A random-field ferromagnet on the simple cubic lattice, repeating every 27 sites

The infinite simple cubic lattice consists of the integer points (x, y, z), with metric R² = x² + y² + z². Spins σ = ±1 have H = −Σ J σσ′ − Σ η σ, with bonds on the pairs at R² = 1. The couplings have periods (3,0,0), (0,3,0) and (0,0,3). A cell's sites are a (0,0,0), b (1,0,0), c (2,0,0), d (0,1,0), e (1,1,0), f (2,1,0), g (0,2,0), h (1,2,0), i (2,2,0), j (0,0,1), k (1,0,1), l (2,0,1), m (0,1,1), n (1,1,1), o (2,1,1), p (0,2,1), q (1,2,1), r (2,2,1), s (0,0,2), t (1,0,2), u (2,0,2), v (0,1,2), w (1,1,2), x (2,1,2), y (0,2,2), z (1,2,2), A (2,2,2). Two letters name a bond, which may cross into the next cell. Unless listed, J = 1 and η = 0.

Sample 1: η = −1 on f, p, t, z; η = −2 on l; η = 2 on x; η = 3 on i; η = −5 on e; η = 5 on j.
Sample 2: η = 1 on p; η = −3 on o; η = 3 on d, y; η = 4 on a, h, i; η = −5 on e; η = −6 on m, z; η = 6 on x.
Sample 3: η = 2 on d; η = −3 on a, k, s; η = 3 on b, h, i, l; η = −4 on r; η = −5 on q, z; η = 5 on f, t; η = −6 on c, m, A; η = 6 on e, v.
Sample 4: η = 1 on h, l, w; η = −2 on r; η = 2 on z; η = −3 on i, q, y; η = 3 on c; η = −4 on k; η = 4 on j, v, x; η = 5 on d; η = −6 on o, p; η = 6 on m, A.

Bound each sample's ground-state energy per cell, E₀, over all configurations of the infinite lattice.

Per cell, E = −S + 2W, where S is the sum of the strengths |J| and |η|, and W is that sum over the broken (positive) terms. A path of bonds between opposite fields, written [a…b], must break a bond or an end's field. If such paths are weighted so that those through each term add to at most its strength, their total weight is at most W. Those tried here repeat no letter and have at most 6 terms.

Sample 1 has S = 102. Its shortest candidates have 3 terms ([fi], [fx], [jl], [jp]), and the best weights give W ≥ 3. Breaking jl, jp, f in every cell (a single letter is a field) would pay for these, but gives [ewx] no break. Allowing up to 4, 5 terms (26, 126 candidates) gives 9, 10.
The certificate puts weight 1 on [fx], [jp], [jl], [ewx], [ehi], [efi], [iAz], [jst], [jkl], [enmj]. So E₀ ≥ −102 + 2·10 = −82.
Setting σ = −1 on the whole cell breaks i, j, x, so W = 10 and E₀ = −82. The shortest paths proved 30% of W.

Sample 2 has S = 126. Its shortest candidates have 3 terms ([de], [dm], [eh], [hz], [mp], [ox], [yz]), and the best weights give W ≥ 7. Breaking de, dm, eh, hz, mp, ox, yz in every cell would pay for these, but gives [ajm] no break. Allowing up to 4, 5 terms (38, 192 candidates) gives 16, 20.
The certificate puts weight 1 on [dm], [de], [eh], [hz], [mp], [ox], [yz], [ajm], [dfe], [ebh], [iAz], [mvy], [ofx], [xwz], [astz], [ewvx], [hqnm], [irom], [olux], [ypqz]. So E₀ ≥ −126 + 2·20 = −86.
Setting σ = +1 on the whole cell breaks e, m, o, z, so W = 20 and E₀ = −86. The shortest paths proved 35% of W.

Sample 3 has S = 158. Its shortest candidates have 3 terms ([ab], [ad], [bc], [bk], [cf], [ci], [cl], [dm], [hq], [hz], [iA], [ir], [kl], [kt], [lr], [mv], [st], [sv], [tz]), and the best weights give W ≥ 19. Breaking ab, ad, bc, bk, cf, ci, cl, dm, hq, hz, ir, iA, kl, kt, lr, mv, st, sv, tz in every cell would pay for these, but gives [ajl] no break. Allowing up to 4, 5 terms (108, 556 candidates) gives 26, 31.
The certificate puts weight 1 on [ab], [bk], [bc], [cl], [cf], [ci], [dm], [hq], [hz], [ir], [kt], [kl], [lr], [mv], [sv], [st], [tz], [adv], [agd], [cut], [enq], [ewz], [fom], [fiA], [vyz], [fxuA], [hgpq], [igys], [mnwv], [roxv], [twxA]. So E₀ ≥ −158 + 2·31 = −96.
Setting σ = +1 only on b, d, e, f, h, i, t, v breaks ab, ad, bc, bk, cf, ci, dg, dm, en, ew, fo, fx, gh, gi, hq, hz, ir, iA, kt, mv, st, sv, tu, tw, tz, vw, vx, vy, l, so W = 31 and E₀ = −96. The shortest paths proved 61% of W.

Sample 4 has S = 145. Its shortest candidates have 3 terms ([ci], [hi], [hq], [iA], [jk], [jp], [kl], [lo], [lr], [mo], [mp], [ox], [qz], [rA], [vy], [yA], [yz]), and the best weights give W ≥ 14. Breaking ci, iA, jk, jp, mo, mp, ox, qz, rA, vy, yz, yA, h, l in every cell would pay for these, but gives [clo] no break. Allowing up to 4, 5 terms (110, 538 candidates) gives 24, 26.
The certificate puts weight 1 on [ci], [iA], [jp], [jk], [mp], [mo], [ox], [qz], [vy], [yz], [yA], [clo], [cbk], [dfi], [hqp], [jlr], [knm], [lkq], [ofx], [onw], [prA], [dgir], [dagp], [denq], [ktzA], [pysv]. So E₀ ≥ −145 + 2·26 = −93.
Setting σ = −1 only on o, p, q, r breaks fo, gp, hq, ir, jp, kq, lo, lr, mo, mp, no, nq, ox, py, qz, rA, i, k, y, so W = 26 and E₀ = −93. The shortest paths proved 54% of W.

All this took 0.3 s, with the cell's paths already listed.